Adding strictly correlated atoms to 10 sites of a triangular lattice

A finite lattice model has any number of atoms, at most one per site. Along two unit vectors at 60°, the sites are A (3,0), B (0,1), C (1,1), D (2,1), E (3,1), F (5,1), G (0,2), H (1,2), J (2,2), K (1,3):

       A
  B C D E   F
   G H J
      K

The soft-core pair energy 100/(1 + r⁶/8) is rounded to w = 89, 23, 11, 2, 1, 0, 0, 0, 0, 0 at squared distances r² = 1, 3, 4, 7, 9, 12, 13, 16, 21, 25. For 0 ≤ x ≤ 0.7 the mean occupations are ρ = A 0.4, B 0.1 + x, C 0.6, D 0.9, E 0.6, F x, G 0.2 + x, H 0.8, J 0.7, K 0.3 + x. A plan is a mixture of configurations (lists of occupied sites) with these means, and V(x) is the least mean repulsion of any plan.

The pair energies are
  B  C  D  E  F  G  H  J  K
A 2 23 89 89  2  2 11 23  2
B   89 11  1  0 89 23  2  2
C      89 11  0 89 89 23 11
D         89  1 23 89 89 23
E            11  2 23 89 11
F                0  0  2  0
G                  89 11 23
H                     89 89
J                        89

Lower bounds. For a potential u on the sites, let c be the least of repulsion minus summed u over the 1024 configurations. Averaging over a plan gives V(x) ≥ c + Σ u_i ρ_i(x), a line of slope u_B + u_F + u_G + u_K. Each u below is optimal at the stated x, and a configuration that attains c is in brackets.
1. At x = 0, u = (137, 38, 213, 356, 214, 5, 125, 290, 290, 134) has c = 433 − 1116 = −683 (ABDFHJ) and Σuρ = 1135.4 + 302x, so V ≥ 452.4 + 302x.
2. At x = 0.7, u = (131, 206, 369, 371, 214, 12, 306, 449, 359, 228) has c = 875 − 2062 = −1187 (ABDFGHJK) and Σuρ = 1496.8 + 752x, so V ≥ 309.8 + 752x.
3. Lines 1 and 2 cross at x ≈ 0.32, where u = (137, 126, 289, 356, 204, 5, 213, 404, 339, 205) has c = 571 − 1505 = −934 (ABCFHJK) and Σuρ = 1348.2 + 549x, so V ≥ 414.2 + 549x.
4. Lines 1 and 3 cross at x ≈ 0.15, where u = (127, 104, 267, 344, 204, 5, 191, 344, 301, 157) has c = 433 − 1225 = −792 (ABDFHJ) and Σuρ = 1224.6 + 457x, so V ≥ 432.6 + 457x.
5. Lines 2 and 3 cross at x ≈ 0.51, where u = (131, 137, 300, 371, 214, 12, 237, 437, 359, 228) has c = 875 − 1912 = −1037 (ABDFGHJK) and Σuρ = 1425.1 + 614x, so V ≥ 388.1 + 614x.
6. Lines 1 and 4 cross at x ≈ 0.13, where u = (127, 61, 224, 344, 204, 5, 148, 301, 301, 157) has c = 433 − 1139 = −706 (ABDFHJ) and Σuρ = 1151.5 + 371x, so V ≥ 445.5 + 371x.
7. Lines 3 and 5 cross at x ≈ 0.40, where u = (133, 127, 290, 361, 211, 12, 227, 422, 344, 218) has c = 647 − 1626 = −979 (ABDFGHJ) and Σuρ = 1380.6 + 584x, so V ≥ 401.6 + 584x.
8. Lines 2 and 5 cross at x ≈ 0.57, where u = (131, 194, 357, 371, 214, 12, 294, 437, 359, 228) has c = 875 − 2026 = −1151 (ABDFGHJK) and Σuρ = 1476.4 + 728x, so V ≥ 325.4 + 728x.
9. Lines 3 and 7 cross at x = 0.36, where u = (133, 127, 290, 361, 204, 5, 227, 422, 344, 218) has c = 647 − 1619 = −972 (ABDFGHJ) and Σuρ = 1376.4 + 577x, so V ≥ 404.4 + 577x.
10. Lines 5 and 7 cross at x = 0.45, where u = (129, 132, 295, 366, 212, 12, 232, 432, 354, 223) has c = 647 − 1657 = −1010 (ABDFGHJ) and Σuρ = 1405.1 + 599x, so V ≥ 395.1 + 599x.

Upper bounds. At both ends, and wherever the highest line changes, a plan attains it:
x = 0: 0.3 ADHJ + 0.3 CDEHK + 0.2 CDEGJ + 0.1 ABDHJ + 0.1 CEHJ costs 0.3·390 + 0.3·524 + 0.2·515 + 0.1·428 + 0.1·324 = 452.4.
Lines 1 and 6, x = 6.9/69 = 0.1: 0.3 CDEHK + 0.2 ABDHJ + 0.1 ADFGHJ + 0.1 ADGHJ + 0.1 CDEGJ + 0.1 CDEJK + 0.1 CEHJ costs 0.3·524 + 0.2·428 + 0.1·520 + 0.1·515 + 0.1·515 + 0.1·524 + 0.1·324 = 482.6.
Lines 6 and 4, x = 12.9/86 = 0.15: 0.3 CDEHK + 0.25 ABDHJ + 0.15 ADFGHJ + 0.15 CDEGJK + 0.1 CEHJ + 0.05 CDEGJ costs 0.3·524 + 0.25·428 + 0.15·520 + 0.15·672 + 0.1·324 + 0.05·515 = 501.15.
Lines 4 and 3, x = 18.4/92 = 0.2: 0.3 CDEHK + 0.2 ABDHJ + 0.2 CDEGJK + 0.1 ABDFHJ + 0.1 ADFGHJ + 0.1 CEGHJ costs 0.3·524 + 0.2·428 + 0.2·672 + 0.1·433 + 0.1·520 + 0.1·515 = 524.
Lines 3 and 9, x = 9.8/28 = 0.35: 0.3 BCDEHK + 0.25 ADFGHJ + 0.2 CDEGJK + 0.1 ABDFHJK + 0.1 CEGHJ + 0.05 ABDHJK costs 0.3·650 + 0.25·520 + 0.2·672 + 0.1·638 + 0.1·515 + 0.05·633 = 606.35.
Lines 9 and 7, x = 2.8/7 = 0.4: 0.2 ABDFHJK + 0.2 BCDEHK + 0.2 CDEGJK + 0.1 ABDFGHJ + 0.1 ADFGHJ + 0.1 CDEGHK + 0.1 CEGHJ costs 0.2·638 + 0.2·650 + 0.2·672 + 0.1·647 + 0.1·520 + 0.1·750 + 0.1·515 = 635.2.
Lines 7 and 10, x = 6.5/15 = 13/30: 7/30 ABDFHJK + 0.2 CDEGJK + 1/6 ABDFGHJ + 2/15 BCDEHK + 2/15 CDEGHK + 0.1 CEGHJ + 1/30 CDEFGHK costs (7/30)·638 + 0.2·672 + (1/6)·647 + (2/15)·650 + (2/15)·750 + 0.1·515 + (1/30)·762 = 1964/3.
Lines 10 and 5, x = 7/15: 7/30 ABDFGHJ + 0.2 CDEGJK + 1/6 ABDFHJK + 1/6 BCDEHK + 0.1 CEGHJK + 1/15 CDEFGHK + 1/15 CDEGHK costs (7/30)·647 + 0.2·672 + (1/6)·638 + (1/6)·650 + 0.1·738 + (1/15)·762 + (1/15)·750 = 20239/30.
Lines 5 and 8, x = 62.7/114 = 0.55: 0.25 ABDFGHJK + 0.2 CDEGJK + 0.15 ABDFGHJ + 0.15 BCDEHK + 0.1 BCDEFHK + 0.1 CEGHJK + 0.05 CDEFGHK costs 0.25·875 + 0.2·672 + 0.15·647 + 0.15·650 + 0.1·662 + 0.1·738 + 0.05·762 = 725.8.
Lines 8 and 2, x = 15.6/24 = 0.65: 0.35 ABDFGHJK + 0.2 BCDEGJK + 0.15 CDEFGHK + 0.1 BCDEFHK + 0.1 CEGHJK + 0.05 ABDFGHJ + 0.05 BCDEHK costs 0.35·875 + 0.2·866 + 0.15·762 + 0.1·662 + 0.1·738 + 0.05·647 + 0.05·650 = 798.6.
x = 0.7: 0.4 ABDFGHJK + 0.2 BCDEGJK + 0.2 CDEFGHK + 0.1 BCDEFHK + 0.1 BCEGHJK costs 0.4·875 + 0.2·866 + 0.2·762 + 0.1·662 + 0.1·944 = 836.2.
Mixing neighbouring plans attains it in between, so V is exact throughout. Its greatest sag below its end-to-end chord is 38.06, and relative to that the largest gap was 105% with 2 lines, 19% with 3 or 4, 5.2% with 5 to 7, 0.74% with 8 and 0.66% with 9.

At a kink two potentials are optimal, so their difference stops a combination of counts n from fluctuating:
x | slope | in every optimal plan
0.1 | 302 → 371 | 23n(BGK) + 11n(CHJ) − 10n(AE) − 12n(D) = 23, and also n(BCGHJK) = 3
0.15 | 371 → 457 | n(BCGH) = 2
0.2 | 457 → 549 | 30n(H) + 24n(K) + 19n(J) + 11n(BCG) + 6n(D) + 5n(A) = 71, and also n(HJK) = 2
0.35 | 549 → 577 | 18n(H) + 14n(G) + 13n(K) + 5n(DJ) + n(BC) − 4n(A) = 38, and also n(BG) = 1
0.4 | 577 → 584 | n(EF) = 1
13/30 | 584 → 599 | 10n(HJ) + 5n(BCDGK) + n(E) − 4n(A) = 31
7/15 | 599 → 614 | 5n(BCDGHJK) + 2n(AE) = 27
0.55 | 614 → 728 | n(BCG) = 2
0.65 | 728 → 752 | n(BCGH) = 3
For any bias b between 614 and 728, V(x) − bx is least at x = 0.55. The mean total is whole at x = 0.6, with no kink.